How strongly can an electron–hole liquid bind?

Electrons of charge −1 and principal masses 1, 1 and 20 neutralize holes of charge 1 and mass 1, in three dimensions, with Coulomb forces, in Hartree units. Both are fermions, whose numbers of flavours (spins and valleys, electrons first) are (1, 1), (1, 8), (4, 1), (4, 2) or (6, 1). We bound e, the least energy per hole over all numbers of particles.

The ratios of lower to upper bounds come from the printed numbers, and are rounded up.

Freeze one species, and let the other, with ν flavours and density ρ, move among them. By the Lieb–Thirring inequality its kinetic energy is at least K∫ρ^(5/3), with K = 0.3(6π²/(1.456ν))^(2/3)/m, where the geometric mean mass m is 2.715 for electrons and 1 for holes. Each step is rounded to the safe side.

Baxter's inequality bounds the whole Coulomb energy by −pΣ1/Dᵢ, Dᵢ being a moving particle's distance to the nearest frozen one, and p = 3. Add and subtract μ for each moving particle. Minimizing over ρ, the well (p/r − μ)₊ around each frozen particle costs at most w/√μ, with w = (π²/2)(0.6/K)^(3/2)p³. So e ≥ −μ − w/√μ.

Flavours | (1, 1) | (1, 8) | (4, 1) | (4, 2) | (6, 1)
electrons move: K | 1.306 | 1.306 | 0.5186 | 0.5186 | 0.3957
w | 41.50 | 41.50 | 165.9 | 165.9 | 248.8
best μ | 7.55 | 7.55 | 19.0 | 19.0 | 24.9
e ≥ | −22.7 | −22.7 | −57.1 | −57.1 | −74.8
holes move: K | 3.547 | 0.8869 | 3.547 | 2.235 | 3.547
w | 9.270 | 74.14 | 9.270 | 18.54 | 9.270
best μ | 2.78 | 11.1 | 2.78 | 4.41 | 2.78
e ≥ | −8.34 | −33.4 | −8.34 | −13.3 | −8.34

Thomas–Fermi theory keeps the screening. By Teller's theorem its molecules lie above their separate atoms. For an atom of charge z, any screened potential zχ(br)/r with χ(0) = 1 gives E ≥ −1.6π(0.6/K)^(3/2)z^(5/2)I/√b − z²bJ/2, with I = ∫χ^(5/2)dy/√y and J = ∫χ′²dy. The best b turns that into −cz^(7/3)/K.

χ(y) | I, a Beta function | J | c ≤
(1 − y)³, cut at 1 | B(1/2, 17/2) = 0.6169 | 9/5 | 2.329
(1 − y)⁸, cut at 1 | B(1/2, 21) = 0.3891 | 64/15 | 2.283
(1 + y)^(−2) | B(1/2, 9/2) = 0.8590 | 4/5 | 2.216
(1 + y)^(−9/2) | B(1/2, 43/4) = 0.5469 | 81/40 | 2.235

By the Lieb–Oxford inequality, exchange and correlation gain at most 1.64∫ρ^(4/3). A share x of the kinetic energy caps that at 1.64²/(4xK) for each moving particle. So e ≥ −a/(1 − x) − s/x, which at best is −(√a + √s)², with the atoms' a = 2.216/K and s = 0.6724/K. Finally, split H = (T₁ + θV) + (T₂ + (1 − θ)V) to use both kinetic energies. Bounds −A and −B go with the coupling's square, so e ≥ −θ²A − (1 − θ)²B, or −AB/(A + B) at best.

Flavours | (1, 1) | (1, 8) | (4, 1) | (4, 2) | (6, 1)
electrons move: a | 1.697 | 1.697 | 4.274 | 4.274 | 5.601
s | 0.5149 | 0.5149 | 1.297 | 1.297 | 1.700
e ≥ | −4.09 | −4.09 | −10.3 | −10.3 | −13.5
holes move: a | 0.6248 | 2.499 | 0.6248 | 0.9915 | 0.6248
s | 0.1896 | 0.7582 | 0.1896 | 0.3009 | 0.1896
e ≥ | −1.51 | −6.02 | −1.51 | −2.39 | −1.51
electrons' θ, by Teller | 0.27 | 0.60 | 0.13 | 0.19 | 0.10
e ≥, both, by Baxter | −6.10 | −13.6 | −7.28 | −10.8 | −7.51
e ≥, both, by Teller | −1.11 | −2.44 | −1.32 | −1.94 | −1.36

From above, distant excitons with a spherical 1s orbital and the direction-averaged reduced mass 60/101 give e ≤ −0.2970. Fermi seas at hole density n give tn^(2/3) − un^(1/3), or −u²/(4t) at best.

Flavours | (1, 1) | (1, 8) | (4, 1) | (4, 2) | (6, 1)
t, kinetic | 6.237 | 2.819 | 5.225 | 3.538 | 5.067
u, exchange | 1.710 | 1.244 | 1.421 | 1.229 | 1.359
e ≤, seas | −0.117 | −0.137 | −0.0966 | −0.106 | −0.0911
best lower/best upper | 3.74 | 8.22 | 4.45 | 6.54 | 4.58

So the matter is stable, and its binding is known to within a factor that runs from 3.74 to 8.22.